Bounds on ground-state correlations in the Emery model on the CuO chain

Spin-½ holes move on an infinite one-dimensional lattice with sites A and B in each cell. A is copper, and the rest oxygen. Each cell's bonds, with the far end's cell offset in brackets, are A–B, B–A(1). Each site has two bonds.

  H = −Σ_bonds t T_ij + Σ_sites [U d_i + ε n_i],

with T_ij = Σ_σ (c†_iσ c_jσ + h.c.), n_i = n_i↑ + n_i↓ and d_i = n_i↑ n_i↓. Here t = 1; U = 6, ε = 0 on A; U = 3, ε = 3 on B. There are n = 2/3 holes per site, or 4/3 per cell, and e is the ground-state energy per site. What can be proved about ⟨d(B0)⟩ and ⟨n(B0)⟩ and about other local means, in any ground state averaged over the translations and point symmetries of H? Sites are named by position, so B1 is site B of cell 1.

Bounds and proved ranges are rounded outwards (lower ends down, upper ends up). Percentages and ratios come from the printed numbers.

Averaging also over spin rotations changes none of the means bounded here. The state's expectation values (moments) have the given density, and obey four more kinds of constraint. Minimizing and maximizing a mean over all symmetric moments that do so is a semidefinite program, whose dual certifies the range.

Positivity: ⟨O†O⟩ ≥ 0 for every O on one bond, and for all linear combinations of the following. Operators are taken from windows: those of radius 0 to 5, counted in bonds, around the site B0 hold 1, 3, 5, 7, 9 and 11 sites. The largest supplies c_i; b_i. That of radius 2 supplies S_i; {n_i, n_i²}; c_i c_i; c†_i c_j; c_i c_j; ñ_i c_j; S_i c_j; c†_i c_j c_j; S_i S_j; c†_i c_j c_k; S_i c_l. Here a pair i, j is a bond; a triple i, j, k is any three connected sites; l is two bonds from i; ñ_i = n_i − 1; b_iσ = (2n_i,−σ − 1)c_iσ; S is the spin. Adjoints and all spin components are included. Positivity is also imposed for all O on the sites A0 B0 A1 and B0 A1 B1. These involve 635 moments and give e ≥ −0.0360.

Energy: a ground state lies below every trial state. Uncorrelated sites, filled at random so as to minimize just the on-site terms, have energy 0.5. A Hartree–Fock state (local spins up to 0.40, a net spin of 0.17 per site) gives e ≤ 0.0976. Matrix-product states of bond dimension 16, 40 and 100 give e ≤ −0.0029, −0.0054 and −0.0059. So the moments' energy is held below −0.0059.

Stationarity: ⟨[H, O]⟩ = 0 for every number-conserving O. A search among O of low degree gave 28 independent equations with no new moments, raising the bound to −0.0346. Examples follow. We write P_ij = c†_i↑ c†_i↓ c_j↓ c_j↑ + h.c., X_ij = Σ_σ (c†_iσ c_jσ + h.c.) n_i,−σ, Y_ij = Σ_σ (c†_iσ c_jσ + h.c.)(n_i,−σ − n_j,−σ)², S_ij = ½ c†_i σ c_j + h.c. (σ being the Pauli matrices) and R_kij = c†_k↑ c†_k↓ (c_i↓ c_j↑ + c_j↓ c_i↑) + h.c.
O = Σ_σ n_i,−σ c†_iσ c_jσ − h.c., with i = B1, j = A1, gives after merging equivalent terms
  4⟨d(B1)⟩ − ⟨n(A1) n(B1)⟩ + 4⟨S(A1)·S(B1)⟩ + 2⟨P(A1,B1)⟩ − 3⟨X(A1,B1)⟩ + 3⟨X(B1,A1)⟩ + 3⟨Y(A1,B1)⟩ + ⟨X(B0,B1)⟩ − 0.5⟨n(B1) T(A1,A2)⟩ + 2⟨S(B1)·S(A1,A2)⟩ + ⟨R(B1,A1,A2)⟩ = 0.
From the best trial state's unrounded means these terms are about 0.06856, −0.30391, −0.55120, 0.08468, −0.90432, 0.41505, 1.25871, 0.04674, −0.01144, −0.26832 and 0.16508, with sum −0.00037. Without stationarity, the moments found at the lowest and highest ⟨d(B0)⟩ make it −0.79 and 0.76.
O = Σ_σ c†_iσ c_jσ − h.c., with i = B1, j = A1, gives after merging equivalent terms
  −2⟨n(A1)⟩ + 2⟨n(B1)⟩ + 3⟨T(A1,B1)⟩ − 6⟨X(A1,B1)⟩ + 3⟨X(B1,A1)⟩ − ⟨T(A1,A2)⟩ + ⟨T(B0,B1)⟩ = 0.
From the best trial state's unrounded means these terms are about −1.87, 0.80, 2.44, −1.81, 0.42, −0.34 and 0.36, which cancel to two decimals. Without stationarity, the moments found at the lowest and highest ⟨d(B0)⟩ make it −0.74 and 0.77.
O = Σ_σ n_i,−σ c†_iσ c_jσ − h.c., with i = A1, j = B1, gives after merging equivalent terms
  4⟨d(A1)⟩ − ⟨n(A1) n(B1)⟩ + 4⟨S(A1)·S(B1)⟩ + 2⟨P(A1,B1)⟩ + 1.5⟨X(A1,B1)⟩ − 1.5⟨X(B1,A1)⟩ + 1.5⟨Y(A1,B1)⟩ + ⟨X(A1,A2)⟩ − 0.5⟨n(A1) T(B0,B1)⟩ + 2⟨S(A1)·S(B0,B1)⟩ + ⟨R(A1,B0,B1)⟩ = 0.
From the best trial state's unrounded means these terms are about 0.24420, −0.30391, −0.55120, 0.08468, 0.45216, −0.20753, 0.62936, 0.17420, −0.10732, −0.54550 and 0.13065, with sum −0.00021. Without stationarity, the moments found at the lowest and highest ⟨d(B0)⟩ make it 0.02 and −0.07.

Stability: the state is a ground state of H − μN for some chemical potential μ, so ⟨O†[H − μN, O]⟩ ≥ 0. This is imposed for linear combinations of one-site operators from the window of radius 2. Since μ is unknown, they have to conserve N. For Hermitian O it is the sum rule ⟨[O, [H, O]]⟩ ≥ 0:
  O = d(B0) gives 2⟨X(B0,A0)⟩ ≥ 0;
  O = n(B0) gives 2⟨T(A0,B0)⟩ ≥ 0.

The table has the proved ranges as constraints are added, and then as some are weakened again.
constraints | ⟨d(B0)⟩ | ⟨n(B0)⟩ | seconds
single bonds and energy | 0.0000 to 0.1365 | 0.195 to 0.710 | <0.1
positivity and energy | 0.0015 to 0.0441 | 0.316 to 0.501 | 3
+ stationarity | 0.0130 to 0.0276 | 0.376 to 0.428 | 2
+ stability | 0.0130 to 0.0276 | 0.376 to 0.428 | 2
all four, with the mean-field ceiling 0.0976 | 0.0066 to 0.0588 | 0.338 to 0.485 | 3
no energy ceiling | 0.0000 to 0.3971 | 0.185 to 1.068 | 3
no energy ceiling and no stability | 0.0000 to 0.5989 | 0.151 to 1.267 | 3
For ⟨d(B0)⟩, stationarity narrows the range by 66%. With no ceiling it is 27 times as wide, and there stability cuts 34% of the range. For ⟨n(B0)⟩, stationarity narrows the range by 72%. With no ceiling it is 17 times as wide, and there stability cuts 21% of the range.

With all constraints, the proved ranges are these, beside uncertified values.
mean | bonds apart | proved range | best trial state | mean field
⟨n(B0)⟩ | 0 | 0.376 to 0.428 | 0.400 | 0.355
⟨n(A0)⟩ | 0 | 0.905 to 0.958 | 0.934 | 0.979
⟨d(B0)⟩ | 0 | 0.0130 to 0.0276 | 0.0171 | 0.0270
⟨d(A0)⟩ | 0 | 0.052 to 0.073 | 0.061 | 0.079
⟨T(A0,B0)⟩ | 1 | 0.778 to 0.874 | 0.814 | 0.713
⟨T(B0,B1)⟩ | 2 | 0.257 to 0.513 | 0.362 | 0.494
⟨T(A0,A1)⟩ | 2 | 0.181 to 0.506 | 0.343 | 0.058
⟨T(A0,B1)⟩ | 3 | −0.125 to 0.209 | 0.007 | 0.142
⟨S(A0)·S(B0)⟩ | 1 | −0.156 to −0.108 | −0.138 | −0.074
⟨S(A0)·S(A1)⟩ | 2 | −0.276 to 0.096 | −0.118 | 0.162
⟨S(B0)·S(B1)⟩ | 2 | −0.059 to 0.014 | −0.012 | −0.015
⟨n(A0) n(B0)⟩ | 1 | 0.282 to 0.322 | 0.304 | 0.281
⟨n(A0) n(A1)⟩ | 2 | 0.794 to 0.913 | 0.865 | 0.950
⟨n(B0) n(B1)⟩ | 2 | 0.055 to 0.196 | 0.126 | 0.083
⟨n(A0) n(B1)⟩ | 3 | 0.288 to 0.460 | 0.367 | 0.338
⟨P(A0,B0)⟩ | 1 | 0.033 to 0.054 | 0.042 | 0.061

The sign of the spin correlation is antiferromagnetic for ⟨S(A0)·S(B0)⟩, and left open for ⟨S(A0)·S(A1)⟩ and ⟨S(B0)·S(B1)⟩. The ranges prove, for instance, ⟨n(A0)⟩ > ⟨n(B0)⟩, ⟨d(A0)⟩ > ⟨d(B0)⟩ and ⟨n(A0) n(A1)⟩ > ⟨n(B0) n(B1)⟩. They exclude the mean-field value of 10 of these means. The energy itself is known to 5.7% of the 0.5059 gained over the uncorrelated sites: −0.0346 ≤ e ≤ −0.0059.